Two proposed lower bounds for masses 3, 1 and 4 and charges −1, −1/2 and 2

In the 3D continuum (ħ = 1), three particles with masses 3, 1 and 4 and charges −1, −1/2 and 2 have
H = p₁²/6 + p₂²/2 + p₃²/8 + 1/(2r₁₂) − 2/r₁₃ − 1/r₂₃.
E is the bottom of the spectrum at zero total momentum.
Test these claims.
(a) p₃² = (p₁ + p₂)² ≤ 2p₁² + 2p₂² decouples the particles, with masses 1.2 and 2/3. Dropping the repulsion, E ≥ −1.2·2²/2 − (2/3)·1²/2.
(b) Particle 1 has at least −24/7, and screens particle 2's attraction from 1 to 1/2, so E ≥ −24/7 − 0.8·(1/2)²/2.

Final and intermediate bounds are rounded outwards (lower ones down, upper ones up) unless marked otherwise, with their coefficients rounded in the safe direction and the masses around a fixed centre up. The gap comes from the printed bounds.

1. A trial state. Any state's mean energy bounds E from above. Put r₁₂ = x + y, r₁₃ = x + z, r₂₃ = y + z, with volume r₁₂r₁₃r₂₃ dx dy dz. For the weight exp(−αx − βy − γz), let Π = αβγ. In units of 1/Π³, the overlap (the integral of 1) is 2(α + β + γ)(αβ + αγ + βγ) − 4Π, and the integral of 1/r₁₂ is 2α²β² + (α + β + γ)Π. By parts, ψ = e^(−F) has ⟨p²⟩ = ⟨∇²F⟩/2. Take ψ = exp(−r₁₂/2 − 7r₁₃ − r₂₃/2).
ψ² has (α, β, γ) = (15, 2, 15), Π = 450 and overlap 2·32·285 − 4·450 = 16440. 1/r₁₂ gives 2·30² + 14400 = 16200, 1/r₁₃ gives 2·225² + 14400 = 115650 and 1/r₂₃ gives 2·30² + 14400 = 16200.
Then p₁² gives (1/2)·16200 + 7·115650 = 817650, p₂² gives (1/2)·16200 + (1/2)·16200 = 16200 and p₃² gives 7·115650 + (1/2)·16200 = 817650. The kinetic energy is (1/6)·817650 + (1/2)·16200 + (1/8)·817650 = 986325/4 and the net attraction is −(1/2)·16200 + 2·115650 + 16200 = 239400.
Multiplying the exponents by λ gives ⟨H⟩ ≤ 14.9989λ² − 14.5620λ. At λ ≈ 0.4854, E ≤ −14.5620²/(4·14.9989) ≤ −3.5344.

2. A bound that holds. Since p₃² = (p₁ + p₂)² = 0.65p₁² − 13p₂²/7 + (20/7)(0.35p₁ + p₂)², the kinetic energy is at least that of masses 2.02 and 1.87 around a fixed centre. Without 1/(2r₁₂) the ground state is exp(−4.04r₁₃ − 1.87r₂₃), at −4.04 − 0.935 = −4.975, and the next level is 0.70125 higher. The bare ground state has ⟨r₁₂⟩ = 3/8.08 + 3/3.74 − (3·4.04² + 7·4.04·1.87 + 3·1.87²)/(2·5.91³) ≤ 0.9014, so by Cauchy–Schwarz 1/(2r₁₂) is at least (1/2)/0.9014 times its projector. That lifts this one state and leaves the next level where it is.
E ≥ −4.975 + min((1/2)/0.9014, 0.70125) ≥ −4.4204.

3. The claims.
(a) comes to −2.7334 (rounded down), and is false: the trial state lies at least 0.801 below it. That raises the kinetic energy, where a lower bound has to lower it.
(b) comes to −3.5286 (rounded down), and is false: the trial state lies at least 0.0058 below it. By Newton's theorem 1/(2r₂₃) is the most that a spherical cloud can repel, so this is an upper bound.

Result: −4.4204 ≤ E ≤ −3.5344. The gap is 25.1% of the trial state's total binding, 3.5344.